Building the Kantorovich potential of four electrons on 8 sites of a square lattice

A finite lattice model has four electrons, at most one per site. The sites are A (1,0), B (2,0), C (3,0), D (2,1), E (3,1), F (0,2), G (1,2), H (2,2):

    A B C
      D E
  F G H

The Coulomb pair energy 100/r is rounded to w = 100, 71, 50, 45, 35, 32, 28 at squared distances r² = 1, 2, 4, 5, 8, 10, 13. The mean occupations are ρ = A 0.4, B 0.3, C 0.2, D 0.5, E 0.2, F 0.9, G 0.9, H 0.6. A plan is a mixture of configurations (lists of occupied sites) with these means, and V is the least mean repulsion of any plan. No quantum state with these occupations has less.

The pair energies are
    B   C   D   E  F   G   H
A 100  50  71  45 45  50  45
B     100 100  71 35  45  50
C          71 100 28  35  45
D             100 45  71 100
E                 32  45  71
F                    100  50
G                        100

Given any potential u on the sites, call a configuration's repulsion minus its sum of u its net energy. If c is the lowest of the 70 net energies, averaging gives V ≥ c + Σ u_i ρ_i. Start from the potential of ρ less the one unit of charge nearest the site (its own first), rounded: u = A 146, B 156, C 118, D 207, E 144, F 173, G 225, H 201. The lowest is AEFH, with c = 288 − 146 − 144 − 173 − 201 = −376, so V ≥ −376 + 739.9 = 363.9.

If every lowest configuration has at most k electrons in a set S, but ρ(S) > k, raising u on S by δ gains δ(ρ(S) − k), until a fuller configuration ties. Each step scans many sets for an S with a large gain. It lists the configurations that are lowest, then one that ties with them soonest and its present net energy. A site written twice counts double, and is raised by 2δ.
1. S = DEGH has ρ = 2.2 but gets 2 from AEFH. AEGH has 3 there, at 356 − 146 − 144 − 225 − 201 = −360, so δ = 16. Now u = (146, 156, 118, 223, 160, 173, 241, 217), c = −408, V ≥ 367.1.
2. S = ADFG has ρ = 2.7 but gets 2 from AEFH, AEGH. CDFG has 3 there, at 350 − 118 − 223 − 173 − 241 = −405, so δ = 3. Now u = (149, 156, 118, 226, 160, 176, 244, 217), c = −414, V ≥ 369.2.
3. S = ABDFGH has ρ = 3.6 but gets 3 from AEFH, AEGH, CDFG. ADFG has 4 there, at 382 − 149 − 226 − 176 − 244 = −413, so δ = 1. Now u = (150, 157, 118, 227, 160, 177, 245, 218), c = −417, V ≥ 369.8.
4. S = DH has ρ = 1.1 but gets 1 from ADFG, AEFH, AEGH, BFGH, CDFG. ADFH has 2 there, at 356 − 150 − 227 − 177 − 218 = −416, so δ = 1. Now u = (150, 157, 118, 228, 160, 177, 245, 219), c = −418, V ≥ 369.9.
5. S = DEFGH has ρ = 3.1 but gets 3 from ADFG, ADFH, AEFH, AEGH, BFGH, CDFG. DEFG has 4 there, at 393 − 228 − 160 − 177 − 245 = −417, so δ = 1. Now u = (150, 157, 118, 229, 161, 178, 246, 220), c = −421, V ≥ 370.
6. S = ACDEFFGGHH has ρ = 6.1 but gets 6 from ADFG, ADFH, AEFH, AEGH, BFGH, CDFG, DEFG. DFGH has 7 there, at 466 − 229 − 178 − 246 − 220 = −407, so δ = 14. Now u = (164, 157, 132, 243, 175, 206, 274, 248), c = −505, V ≥ 371.4.

The lowest configurations can now be mixed into ρ, and such a plan attains the bound:
probability | configuration | repulsion | sum of u
0.3 | BFGH | 35 + 45 + 50 + 100 + 50 + 100 = 380 | 885
0.2 | ADFG | 71 + 45 + 50 + 45 + 71 + 100 = 382 | 887
0.2 | CDFG | 71 + 28 + 35 + 45 + 71 + 100 = 350 | 855
0.1 | AEFH | 45 + 45 + 45 + 32 + 71 + 50 = 288 | 793
0.1 | AEGH | 45 + 50 + 45 + 45 + 71 + 100 = 356 | 861
0.1 | DFGH | 45 + 71 + 100 + 100 + 50 + 100 = 466 | 971
Hence V = 0.3·380 + 0.2·382 + 0.2·350 + 0.1·288 + 0.1·356 + 0.1·466 = 371.4, which is 67.68 below the mean field, Σ_{i<j} w_ij ρ_i ρ_j = 439.08. Relative to that 67.68, the gap was 11% initially, 6.4% after step 1, 2.4% after step 3 and 2.1% after step 5.

Other starting points would have given:
trial potential | u, rounded | lowest | V ≥ | gap
zero | 0, 0, 0, 0, 0, 0, 0, 0 | ACFH | 263 | 160%
the Hartree potential Σ_{j≠i} w_ij ρ_j | 197, 226, 189, 257, 221, 183, 235, 241 | BEFH | 315.9 | 82%
the Fermi–Amaldi potential, 3/4 of Σ_{j≠i} w_ij ρ_j | 148, 170, 142, 193, 166, 137, 176, 181 | ACFH, BEFH | 313.6 | 85%